A one-dimensional cluster A₂B₂C with contact forces

The real line holds two bosons A of mass 5, two bosons B of mass 5 and one particle C of mass 3. H = Σpᵢ²/2mᵢ + Σgᵢⱼδ(xᵢ − xⱼ) over ten pairs (ħ = 1), where g(AA) = −1, g(AB) = −4, g(AC) = −3, g(BB) = 1 and g(BC) = −1. Is A₂B₂C stable, and where is the bottom E of its spectrum?

Decimal bounds, including those on the margin of stability, are rounded outwards (lower ones down, upper ones up). Percentages come from the printed bounds.

A pair of reduced mass μ has the cusp exp(−κ|x|), with κ = −μg: κ(AA) = 1 × 5/2 = 5/2, κ(AB) = 4 × 5/2 = 10, κ(AC) = 3 × 15/8 = 45/8, κ(BB) = −1 × 5/2 = −5/2 and κ(BC) = 1 × 15/8 = 15/8. So A₂ is bound at −½ × 5/2 × 1 = −5/4, AB is bound at −½ × 10 × 4 = −20, AC is bound at −½ × 45/8 × 3 = −135/16 and BC is bound at −½ × 15/8 × 1 = −15/16.

Hall–Post: the internal kinetic energy is the sum of the pairs' relative ones with weights (mᵢ + mⱼ)/23, and each weight divides that pair's energy. Dropping the BB repulsion leaves E ≥ −(5/4)/(10/23) − 4 × 20/(10/23) − 2 × (135/16)/(8/23) − 2 × (15/16)/(8/23) = −7705/32 ≥ −240.7813.

Barta: E is at least the least Hψ/ψ of any positive ψ. The product ψ of the ten cusps cancels every δ, and decays in each gap at the rate a = Σκ of the pairs spanning it. With vᵢ = −∂ᵢ ln ψ/mᵢ, the 16 orderings up to reflection have
ordering | a | v | Hψ/ψ = −Σ½mv² | probability
AABBC | 225/8, 205/4, 245/8, 15 | −45/8, −37/8, 33/8, 25/8, 5 | −7585/32 | 0.0435
AABCB | 225/8, 205/4, 245/8, 155/8 | −45/8, −37/8, 33/8, 15/4, 31/8 | −935/4 | 0.0337
AACBB | 225/8, 205/4, 175/4, 155/8 | −45/8, −37/8, 5/2, 39/8, 31/8 | −7645/32 | 0.0236
ABABC | 225/8, 55/2, 245/8, 15 | −45/8, 1/8, −5/8, 25/8, 5 | −4545/32 | 0.0811
ABACB | 225/8, 55/2, 245/8, 155/8 | −45/8, 1/8, −5/8, 15/4, 31/8 | −555/4 | 0.0628
ABBAC | 225/8, 55/2, 255/8, 15 | −45/8, 1/8, −7/8, 27/8, 5 | −4705/32 | 0.0779
ABBCA | 225/8, 55/2, 255/8, 225/8 | −45/8, 1/8, −7/8, 5/4, 45/8 | −325/2 | 0.0415
ABCAB | 225/8, 55/2, 55/2, 155/8 | −45/8, 1/8, 0, 13/8, 31/8 | −3945/32 | 0.0699
ABCBA | 225/8, 55/2, 55/2, 225/8 | −45/8, 1/8, 0, −1/8, 45/8 | −5065/32 | 0.0241
ACABB | 225/8, 255/8, 175/4, 155/8 | −45/8, −5/4, −19/8, 39/8, 31/8 | −385/2 | 0.0379
ACBAB | 225/8, 255/8, 55/2, 155/8 | −45/8, −5/4, 7/8, 13/8, 31/8 | −255/2 | 0.0603
BAABC | 155/8, 55/2, 245/8, 15 | −31/8, −13/8, −5/8, 25/8, 5 | −3425/32 | 0.1177
BAACB | 155/8, 55/2, 245/8, 155/8 | −31/8, −13/8, −5/8, 15/4, 31/8 | −415/4 | 0.0911
BABAC | 155/8, 55/2, 255/8, 15 | −31/8, −13/8, −7/8, 27/8, 5 | −3585/32 | 0.1131
BACAB | 155/8, 55/2, 55/2, 155/8 | −31/8, −13/8, 0, 13/8, 31/8 | −2825/32 | 0.0507
BBAAC | 155/8, 175/4, 255/8, 15 | −31/8, −39/8, 19/8, 27/8, 5 | −5665/32 | 0.0711
The least value, in AACBB, proves E ≥ −7645/32 ≥ −238.9063. The probabilities go as 1/Πa, halved for ABCBA and BACAB with no separate mirror image, and averaging with their unrounded values gives E ≤ −141.4497.

The v need not be a gradient. Squaring ∂ᵢ + mᵢvᵢ proves E ≥ −max Σ½mv² whenever the separation speeds of two neighbours, before and after their exchange, add up to at least −2g: 2 for AA, 8 for AB, 6 for AC, −2 for BB and 2 for BC. The optimum rounds to this, with v reversed and negated in mirror images.
ordering | v | Σ½mv²
AABBC | −4.51, −3.51, 3.29, 2.29, 4.06 | 146.5464
AABCB | −4.55, −3.55, 2.86, 3.14, 3.37 | 146.89315
AACBB | −4.51, −3.51, 2.15, 3.87, 2.87 | 146.61875
ABABC | −5.51, −1.08, 0.12, 3.47, 5.03 | 146.90585
ABACB | −5.48, −1.33, 0.26, 3.81, 4.25 | 146.59765
ABBAC | −5.37, −0.14, −1.14, 3.51, 5.2 | 146.7505
ABBCA | −5.39, 0.22, −0.78, 1.02, 5.33 | 146.8551
ABCAB | −5.57, −0.91, −0.47, 1.98, 4.77 | 146.6471
ABCBA | −5.41, −0.2, 0, 0.2, 5.41 | 146.5405
ACABB | −5.12, −1.72, −1.38, 4.26, 3.26 | 146.6726
ACBAB | −5.58, −1.73, −0.17, 2.19, 4.58 | 146.83385
BAABC | −5.04, −1.47, −0.47, 3.85, 5.18 | 146.76335
BAACB | −5.19, −1.34, −0.34, 3.88, 4.55 | 146.4561
BABAC | −4.77, −2, −0.15, 3.53, 5.68 | 146.48435
BACAB | −5.12, −1.78, 0, 1.78, 5.12 | 146.914
BBAAC | −3.38, −4.38, 1.77, 2.77, 5.37 | 146.79185
In BABAC, for instance, BA has 2.77 + 5.23 = 8 with ABBAC, AB has 1.85 + 6.15 = 8 with BBAAC, BA has 3.68 + 4.32 = 8 with BAABC and AC has 2.15 + 3.85 = 6 with BABCA. Hence E ≥ −146.914.

For an upper bound, let the rate in a gap depend freely on the two groups that it separates: a = 27.1 for A–AB₂C, 21.7 for B–A₂BC, 15.4 for C–A₂B₂, 46.5 for A₂–B₂C, 30.4 for AB–ABC, 32.3 for AC–AB₂, 41.6 for B₂–A₂C and 31.9 for BC–A₂B.
ordering | probability, rounded to sum to 1 | v | Σ½mv² | contacts Σga
AABBC | 0.0558 | −5.42, −3.88, 2.92, 3.3, 77/15 | 199.1 | −27.1 − 186 + 31.9 − 15.4 = −196.6
AABCB | 0.0396 | −5.42, −3.88, 2.92, 3.4, 4.34 | 196.8 | −27.1 − 186 − 31.9 − 21.7 = −266.7
AACBB | 0.0304 | −5.42, −3.88, 49/30, 3.98, 4.34 | 201.8 | −27.1 − 139.5 − 41.6 + 21.7 = −186.5
ABABC | 0.0853 | −5.42, −0.66, −0.3, 3.3, 77/15 | 141.5 | −108.4 − 121.6 − 127.6 − 15.4 = −373
ABACB | 0.0605 | −5.42, −0.66, −0.3, 3.4, 4.34 | 139.2 | −108.4 − 121.6 − 95.7 − 21.7 = −347.4
ABBAC | 0.0842 | −5.42, −0.66, −0.38, 3.38, 77/15 | 143.0 | −108.4 + 30.4 − 129.2 − 46.2 = −253.4
ABBCA | 0.0479 | −5.42, −0.66, −0.38, 26/15, 5.42 | 152.8 | −108.4 + 30.4 − 32.3 − 81.3 = −191.6
ABCAB | 0.0635 | −5.42, −0.66, 0, 1.74, 4.34 | 129.2 | −108.4 − 30.4 − 91.2 − 86.8 = −316.8
ABCBA | 0.0254 | −5.42, −0.66, 0, 0.66, 5.42 | 149.1 | −108.4 − 30.4 − 30.4 − 108.4 = −277.6
ACABB | 0.0437 | −5.42, −26/15, −1.86, 3.98, 4.34 | 173.3 | −81.3 − 96.9 − 166.4 + 21.7 = −322.9
ACBAB | 0.0598 | −5.42, −26/15, 0.38, 1.74, 4.34 | 133.0 | −81.3 − 32.3 − 121.6 − 86.8 = −322
BAABC | 0.1065 | −4.34, −1.74, −0.3, 3.3, 77/15 | 121.6 | −86.8 − 30.4 − 127.6 − 15.4 = −260.2
BAACB | 0.0756 | −4.34, −1.74, −0.3, 3.4, 4.34 | 119.3 | −86.8 − 30.4 − 95.7 − 21.7 = −234.6
BABAC | 0.1052 | −4.34, −1.74, −0.38, 3.38, 77/15 | 123.1 | −86.8 − 121.6 − 129.2 − 46.2 = −383.8
BACAB | 0.0397 | −4.34, −1.74, 0, 1.74, 4.34 | 109.3 | −86.8 − 91.2 − 91.2 − 86.8 = −356
BBAAC | 0.0769 | −4.34, −3.98, 1.86, 3.38, 77/15 | 163.4 | 21.7 − 166.4 − 32.3 − 46.2 = −223.2
The unrounded entries give E ≤ −143.9841, and sums of 3, 8 and 24 such functions, with identical particles told apart and then symmetrized, give −144.3806, −144.8567 and −145.0682 (3.4 s).

Against E ≤ −145.0682, relative gaps are 66% for Hall–Post, 65% for Barta and 1.1% for the unrounded v, whose bound is −146.7024 (30 ms). Dropping the BB repulsion lowers that to −155.504. Uncertified, the optimum's multipliers (and the trial state) give probability 0.094 (0.103) to BABAC, 0.094 (0.100) to BAABC and 0.086 (0.088) to ABABC, the trial state's three likeliest orderings, while ⟨δ⟩ is 11.24 (11.33) for AA, 13.35 (13.17) for AB, 10.01 (9.91) for AC, 8.03 (8.65) for BB and 8.30 (8.46) for BC.

The same bound on the fragments gives thresholds of at least −100.9702 for C + A₂B₂, at least −84.1544 for B + A₂BC, at least −57.9068 for A + AB₂C, at least −54.2517 for AB + ABC, at least −50.1302 for BC + A₂B, at least −46.9128 for AC + AB₂, at least −23.0929 for B₂ + A₂C and at least −3.0762 for A₂ + B₂C. So A₂B₂C is stable, by at least 44.0980, or about 30% of |E|.